Handy–Bessis bounds for the potential −0.5/r − 0.5r³ + 2r⁴ + r⁶ (three dimensions, ℓ = 1)

A particle in three dimensions has H = ½p² + V(r), with V = −0.5/r − 0.5r³ + 2r⁴ + r⁶ and ħ = m = 1. Its angular momentum is ℓ = 1. Bound the lowest level of this sector, E₀.

Bounds, including derived ones, are rounded outwards (lower ones down, upper ones up). Widths and widening factors come from the printed numbers.

The reduced radial function u obeys −0.5u″ + Uu = Eu, with U = r⁻² − 0.5r⁻¹ − 0.5r³ + 2r⁴ + r⁶, and vanishes at the origin like r². The lowest state has no node, so μₜ = ∫rᵗ Gu dr, with G = r², are the moments of a positive measure. For a test function Gh, (H − E)Gh = GR with
  R = −0.5h″ − 2r⁻¹h′ + (r⁶ + 2r⁴ − 0.5r³ − 0.5r⁻¹ − E)h.
At E = E₀, ∫GRu dr = 0. Taking h = rᵗ gives
  μₜ₊₆ + 2μₜ₊₄ − 0.5μₜ₊₃ − Eμₜ − 0.5μₜ₋₁ − 0.5t(t + 3)μₜ₋₂ = 0
With μ₀ = 1, in terms of E, μ₁, μ₋₁, μ₂, μ₃, μ₄ and μ₅,
  μ₆ = E + 0.5μ₋₁ + 0.5μ₃ − 2μ₄
  μ₇ = 0.5 + Eμ₁ + 2μ₋₁ + 0.5μ₄ − 2μ₅
  μ₈ = 5 − 2E + 0.5μ₁ − μ₋₁ + Eμ₂ − μ₃ + 4μ₄ + 0.5μ₅
  μ₉ = −1 + 0.5E + 9μ₁ − 2Eμ₁ − 3.75μ₋₁ + 0.5μ₂ + 0.25μ₃ + Eμ₃ − 2μ₄ + 4μ₅

Their Hankel matrix must be positive, also when weighted by r⁻¹. For instance,
  μ₄μ₆ − μ₅² = Eμ₄ + 0.5μ₃μ₄ − 2μ₄² + 0.5μ₄μ₋₁ − μ₅² ≥ 0
  μ₅μ₇ − μ₆² = −E² − Eμ₃ + 4Eμ₄ + 0.5μ₅ − Eμ₋₁ + Eμ₁μ₅ − 0.25μ₃² + 2μ₃μ₄ − 0.5μ₃μ₋₁ − 4μ₄² + 0.5μ₄μ₅ + 2μ₄μ₋₁ − 2μ₅² + 2μ₅μ₋₁ − 0.25μ₋₁² ≥ 0
Where that fails, some h has R > 0, which the integral above forbids at E₀. At E = 4.3,
  h = r² − 3r + 2.34
  h′ = 2r − 3
  h″ = 2
  R = r⁸ − 3r⁷ + 4.34r⁶ − 6.5r⁵ + 6.18r⁴ − 1.17r³ − 4.3r² + 12.4r − 13.562 + 4.83r⁻¹
R is positive for r > 0, with minimum 0.12 at r ≈ 0.820. As h > 0 too, the local energy E + R/h exceeds E, and E₀ > 4.3 (Barta).
At E = 6,
  h = r⁴ − 4.3r³ + 5.6r² − 1.06r − 1.55
  h′ = 4r³ − 12.9r² + 11.2r − 1.06
  h″ = 12r² − 25.8r + 11.2
  R = r¹⁰ − 4.3r⁹ + 7.6r⁸ − 10.16r⁷ + 11.8r⁶ − 4.92r⁵ − 8.57r⁴ + 26.075r³ − 45.45r² + 42.26r − 18.17 + 2.895r⁻¹
R is positive for r > 0, with minimum 0.039 at r ≈ 1.10. Here h changes sign at r ≈ 1.46. Kept only where h < 0, so that hR < 0, the test function is a trial state of energy below E, so E₀ < 6.
The table has the best bounds found as more moments are used, each with an exactly checked h. Diagonalization guides the search for E. The interval's width is relative to the first excitation energy in this sector, E₁ − E₀ ≈ 8.74.

moments up to | matrix size | E₀ | width | seconds
r⁶ | 4 | none | — | 0.02
r⁸ | 5 | ≥ 4.6 | — | 0.04
r¹⁰ | 6 | [4.6, 5.84] | 0.14 | 0.05
r¹² | 7 | [5.493, 5.80] | 0.035 | 0.06
r¹⁴ | 8 | [5.494, 5.550] | 0.0064 | 0.07
r¹⁶ | 9 | [5.5381, 5.550] | 0.0014 | 0.09
r²⁰ | 11 | [5.54008, 5.54052] | 5.0×10⁻⁵ | 0.1
r²⁴ | 13 | [5.540195, 5.540211] | 1.8×10⁻⁶ | 0.2
r²⁸ | 15 | [5.54020217, 5.54020284] | 7.7×10⁻⁸ | 0.3

With moments up to r¹²: leaving out the matrix weighted by r⁻¹ widens the interval to [4.2, 9.8], by a factor of 18. Any positive factor may multiply both the measure and the test function, which changes the recursion. With moments up to r¹², and factors scaled to the diagonalized state's size:

factor | E₀ | width
exp(−1.3r) | [5.36, 5.67] | 0.035
exp(−3r) | [5.36, 5.70] | 0.039
exp(−8r) | [5.06, 6.02] | 0.11
exp(−0.7r²) | [5.45, 5.567] | 0.013
exp(−2r²) | [5.520, 5.588] | 0.0078
exp(−5r²) | [−5.4, 6.8] | 1.4

With the factor exp(−2r²),
  R = −0.5h″ + (4r − 2r⁻¹)h′ + (r⁶ + 2r⁴ − 0.5r³ − 8r² + 10 − 0.5r⁻¹ − E)h
  μₜ₊₆ + 2μₜ₊₄ − 0.5μₜ₊₃ − 8μₜ₊₂ + [2(2t + 5) − E]μₜ − 0.5μₜ₋₁ − 0.5t(t + 3)μₜ₋₂ = 0
At E = 5.51,
  h = r⁶ − 4.7r⁵ + 8r⁴ − 7.2r³ + 4.43r² − 1.2r + 1.182
  h′ = 6r⁵ − 23.5r⁴ + 32r³ − 21.6r² + 8.86r − 1.2
  h″ = 30r⁴ − 94r³ + 96r² − 43.2r + 8.86
  R = r¹² − 4.7r¹¹ + 10r¹⁰ − 17.1r⁹ + 14.78r⁸ + 18r⁷ − 21.868r⁶ − 62.618r⁵ + 106.794r⁴ − 19.719r³ − 62.5253r² + 52.397r − 16.24282 + 1.809r⁻¹
R is positive for r > 0, with minimum 0.0040 at r ≈ 1.05. Also h > 0, so E₀ > 5.51.
At E = 5.6,
  h = r⁴ − 1.8r³ + 0.63r² − 0.29r − 0.89
  h′ = 4r³ − 5.4r² + 1.26r − 0.29
  h″ = 12r² − 10.8r + 1.26
  R = r¹⁰ − 1.8r⁹ + 2.63r⁸ − 4.39r⁷ − 6.73r⁶ + 13.505r⁵ + 13.725r⁴ − 27.255r³ + 1.832r² + 13.449r − 6.921 + 1.025r⁻¹
R is positive for r > 0, with minimum 0.0064 at r ≈ 0.809. Here h changes sign at r ≈ 1.71, so E₀ < 5.6.

moments up to | E₀ with this factor | width | seconds
r⁶ | none | — | 0.02
r⁸ | [5.0, 7.0] | 0.23 | 0.03
r¹⁰ | [5.27, 5.590] | 0.037 | 0.03
r¹² | [5.520, 5.588] | 0.0078 | 0.04
r¹⁴ | [5.5358, 5.548] | 0.0014 | 0.05
r¹⁶ | [5.5384, 5.54053] | 2.4×10⁻⁴ | 0.07
r²⁰ | [5.540171, 5.540229] | 6.6×10⁻⁶ | 0.1
r²⁴ | [5.54020231, 5.5402042] | 2.2×10⁻⁷ | 0.2

Together, these bounds put E₀ in [5.54020231, 5.54020284].

Let E* be the lowest level for ℓ = 2. With test functions r³ exp(−2r²) h,
  R = −0.5h″ + (4r − 3r⁻¹)h′ + (r⁶ + 2r⁴ − 0.5r³ − 8r² + 14 − 0.5r⁻¹ − E)h
  μₜ₊₆ + 2μₜ₊₄ − 0.5μₜ₊₃ − 8μₜ₊₂ + [2(2t + 7) − E]μₜ − 0.5μₜ₋₁ − 0.5t(t + 5)μₜ₋₂ = 0
  μ₆ = −14 + E + 0.5μ₋₁ + 8μ₂ + 0.5μ₃ − 2μ₄
  μ₇ = 0.5 − 18μ₁ + Eμ₁ + 3μ₋₁ + 8μ₃ + 0.5μ₄ − 2μ₅
  μ₈ = 35 − 2E + 0.5μ₁ − μ₋₁ − 38μ₂ + Eμ₂ − μ₃ + 12μ₄ + 0.5μ₅
At E = 8.7,
  h = r⁴ − 5r³ + 8r² − 4r + 2.8
  h′ = 4r³ − 15r² + 16r − 4
  h″ = 12r² − 30r + 16
  R = r¹⁰ − 5r⁹ + 10r⁸ − 14.5r⁷ + 13.3r⁶ + 28r⁵ − 35.1r⁴ − 56.4r³ + 68.5r² + 18.8r − 39.16 + 10.6r⁻¹
R is positive for r > 0, with minimum 0.026 at r ≈ 1.02. Also h > 0, so E* > 8.7.
At E = 9.3,
  h = r⁴ − r³ − 0.6r² − 1.6
  h′ = 4r³ − 3r² − 1.2r
  h″ = 12r² − 6r − 1.2
  R = r¹⁰ − r⁹ + 1.4r⁸ − 2.5r⁷ − 10.3r⁶ + 8.3r⁵ + 22.3r⁴ − 16.4r³ − 12.32r² + 12.3r − 3.32 + 0.8r⁻¹
R is positive for r > 0, with minimum 0.075 at r ≈ 0.809. Here h changes sign at r ≈ 1.69, so E* < 9.3.
Moments up to r²⁴ put E* in [9.1191351, 9.1191370], and E* − E₀ in [3.57893226, 3.57893469].